Anisotropic three-photon Rabi model with a Kerr term: fourth level of a sector

A doublet (σz = ±1, σ₊ = σ₋† = |↑⟩⟨↓|) couples to an untruncated oscillator a. In units of a's quantum,
H = a†a + σz + 0.5a†²a² + 0.3(a³σ₊ + a†³σ₋) + 0.2(a†³σ₊ + a³σ₋).
Enclose the fourth-lowest eigenvalue E among the states that H connects to |0,↓⟩ (no quanta).

Bounds are rounded outwards (lower ones down, upper ones up). Gaps and percentage errors come from the printed numbers.

a³σ₊ annihilates |0,↓⟩, and a†³σ₊ and a†³σ₋ alternately generate |0,↓⟩, |3,↑⟩, |6,↓⟩, |9,↑⟩, |12,↓⟩, …. In this chain d(n) = ⟨n|H|n⟩ and β(n) = ⟨n−1|H|n⟩², counting sites from 0.
|6j,↓⟩: d(2j) = 6j − 1 + 0.5(6j)(6j−1) = 18j² + 3j − 1, β(2j) = 0.09(6j)(6j−1)(6j−2).
|6j+3,↑⟩: d(2j+1) = (6j+3) + 1 + 0.5(6j+3)(6j+2) = 18j² + 21j + 7, β(2j+1) = 0.04(6j+3)(6j+2)(6j+1).
Thus d = −1, 7, 20, 46, 77, 121, 170, 232, … and β = 0, 0.24, 10.8, 20.16, 118.8, 109.2, 440.64, 319.2, ….

For any weight q > 0, a link can lower the energy by at most qψ(n)² + (β/q)ψ(n−1)², by a completed square. So H ≥ diag R, with R(n) = d(n) − q(n) − β(n+1)/q(n+1) and q(0) = 0. For the tail, q(2j) = 0.2(6j)(6j−1) and q(2j+1) = 0.2(6j+3)(6j+2) give
R(2j) = 18j² + 3j − 1 − 0.2(6j)(6j−1) − 0.2(6j+1) = 10.8j² + 3j − 1.2,
R(2j+1) = 18j² + 21j + 7 − 0.2(6j+3)(6j+2) − 0.45(6j+4) = 10.8j² + 12.3j + 4.
Beyond site 6, R(n) ≥ R(7) = 138.1 ≥ x = 43.204, so there the pivots of H − x, eliminated inwards by p(n) = d(n) − x − β(n+1)/p(n+1), are at least q(n). From q(7) = 84, rounding down:
p(6): 126.796 − 319.2/84 → 122.996
p(5): 77.796 − 440.64/122.996 → 74.213
p(4): 33.796 − 109.2/74.213 → 32.324
p(3): 2.796 − 118.8/32.324 → −0.88
p(2): −23.204 + 20.16/0.88 → −0.295
p(1): −36.204 + 10.8/0.295 → 0.406
p(0): −44.204 − 0.24/0.406 → −44.796
With three negative pivots, Sylvester's law of inertia allows at most three levels below x, so E ≥ 43.204.

Cutting the chain after site 6 can only raise each level (Ritz). At x = 43.206, rounding up:
p(6): 126.794 → 126.794
p(5): 77.794 − 440.64/126.794 → 74.319
p(4): 33.794 − 109.2/74.319 → 32.325
p(3): 2.794 − 118.8/32.325 → −0.881
p(2): −23.206 + 20.16/0.881 → −0.322
p(1): −36.206 + 10.8/0.322 → −2.665
p(0): −44.206 + 0.24/2.665 → −44.115
Four are negative, so E < 43.206.

Likewise, with more digits and enough sites to converge, for levels 1 to 5:
level | uncoupled | lower | upper
1 | −1 | −1.0320 | −1.0319
2 | 7 | 6.2182 | 6.2183
3 | 20 | 19.9882 | 19.9883
4 | 46 | 43.2049 | 43.2050
5 | 77 | 77.9057 | 77.9058
Levels 1 and 2 stay at least 7.25 apart.

Levels 3 to 5 have the mean spacing D ≈ 29.0. Each row is a separate certificate, whose pivots keep more digits than the worked ones.
last site kept | lower (pivots) | upper (chain cut there) | gap/D | time
3 | 42.41 | 46.77 | 0.15 | 6 ms
4 | 43.09 | 43.35 | 0.0090 | 6 ms
5 | 43.197 | 43.212 | 5.2e-4 | 6 ms
6 | 43.20478 | 43.20500 | 7.6e-6 | 7 ms
7 | 43.2049001 | 43.2049053 | 1.8e-7 | 6 ms
8 | 43.204903057 | 43.204903102 | 1.6e-9 | 6 ms

The uncertified eigenvector's largest weights are 86.6% on |9,↑⟩, 9.8% on |12,↓⟩ and 3.3% on |6,↓⟩, with ⟨a†a⟩ ≈ 9.21 and ⟨σz⟩ ≈ 0.736. Second-order perturbation theory about site 3 gives 46 + 20.16/26 − 118.8/31 ≈ 42.943, which is too low by 0.90% of D.